An exciton in a square quantum well

An electron and a hole with m_h/m_e = 3 lie between hard walls at z = 0 and 1. With p their relative momentum in the plane and r their distance, H = ½p² − 0.375∂²/∂z_e² − 0.125∂²/∂z_h² − 1/r, in effective atomic units. In the continuum, enclose E, the lowest level with L_z = 0 that is even about the midplane, measured from ½π².

Bounds are rounded outwards (lower ones down, upper ones up), with the costs Δ rounded down, and θ and the lowest K up. Percentages come from the printed bounds, and the one after “at most” is rounded up.

With ρ the distance in the plane, 1/r ≤ 1/ρ gives the two-dimensional level n = 1/2, E ≥ −2.

Subband n is sin(nπz). The next six pairs of electron and hole subbands of even parity, (1, 3), (2, 2), (1, 5), (2, 4), (3, 1) and (3, 3), cost 2, 3, 6, 6, 6 and 8 times ½π² more than the lowest, or at least Δ = 9.86, 14.8, 29.6, 29.6, 29.6 and 39.4. Hydrogen's ground state gives ⟨1/r⟩ ≤ √(2⟨K⟩) for the whole kinetic energy K. The ratio of that bound to K's excess over the threshold falls as K grows. So in the higher subbands it is greatest at their lowest K, about 14.9, where it's √29.8/9.86 ≤ θ = 0.56. So 0.44Δ is left after the attraction. Let V(ρ) be the elements of 1/r from the lowest subband, with V₁ the diagonal one. Keeping that subband alone, the planar well of depth V₁ bounds E from above. Completing a square with each higher subband's remaining cost gives the deeper well W = V₁ + ΣV²/(0.44Δ), which bounds it from below. The table shows three of the V. Its W sums five, unrounded, and charges the rest of the variance to the sixth Δ.
ρ | 1/ρ | V₁ | V to (1, 3) | V to (2, 2) | V to (1, 5) | variance of 1/r | W | 0.7/ρ + 0.46
0.04 | 25.0 | 8.02 | −1.7 | 3.2 | −0.034 | 41 | 11.9 | 18.0
0.06 | 16.7 | 6.84 | −1.3 | 2.5 | −0.034 | 20 | 8.89 | 12.1
0.1 | 10.0 | 5.41 | −0.87 | 1.6 | −0.032 | 6.7 | 6.19 | 7.46
0.2 | 5.00 | 3.63 | −0.40 | 0.73 | −0.025 | 1.1 | 3.77 | 3.96
0.4 | 2.50 | 2.19 | −0.13 | 0.23 | −0.013 | 0.092 | 2.20 | 2.21
0.5 | 2.00 | 1.82 | −0.082 | 0.14 | −0.0097 | 0.036 | 1.82 | 1.86
0.8 | 1.25 | 1.20 | −0.028 | 0.048 | −0.0040 | 0.0039 | 1.20 | 1.34
1 | 1.00 | 0.971 | −0.015 | 0.027 | −0.0024 | 0.0012 | 0.971 | 1.16
2 | 0.500 | 0.496 | −0.0022 | 0.0038 | −4.0e-4 | 2.5e-5 | 0.496 | 0.810
The last column is proved to exceed W, so E ≥ −0.46 − 0.7²/(2·0.5²) ≥ −1.44. The mean squared separation along z is 1·(1/6 − 1/π²) ≈ 0.0653, so far out V₁ ≈ 1/ρ − 0.0327/ρ³.

Fine staircases put V₁'s level between −1.059 and −1.052, so E ≤ −1.052. All the V² add up to the variance of 1/r in the lowest subband, so W's sum can stop after a few terms, with the remainder charged to the next Δ:
terms | next Δ | lower | gap/binding | seconds
0 | 9.86 | −1.345 | 28% | 0.7
1 | 14.8 | −1.237 | 18% | 0.7
2 | 29.6 | −1.172 | 11% | 0.7
3 | 29.6 | −1.172 | 11% | 0.7
5 | 39.4 | −1.159 | 10% | 0.7
So one subband misses at most 11% of the binding energy, which is taken at the upper bound. The staircases' own error is 6.5% of the last gap.

The one-subband state has ⟨ρ⟩ ≈ 0.806 and ⟨V₁⟩ ≈ 1.72, and ⟨V²⟩/Δ is 0.068/9.86 ≈ 0.0069 for (1, 3), 0.24/14.8 ≈ 0.016 for (2, 2), 1.5e-4/29.6 ≈ 5.1e-6 for (1, 5), 0.025/29.6 ≈ 8.4e-4 for (2, 4) and 0.068/29.6 ≈ 0.0023 for (3, 1) (uncertified).

Scaling the width, with each E measured from its own subband:
width | θ | lower | upper | gap/binding
0.3 | 0.17 | −1.4977 | −1.4857 | 0.81%
0.6 | 0.34 | −1.2819 | −1.2463 | 2.9%
0.8 | 0.45 | −1.2000 | −1.1380 | 5.4%
1 | 0.56 | −1.159 | −1.052 | 10%
1.2 | 0.67 | −1.176 | −0.982 | 20%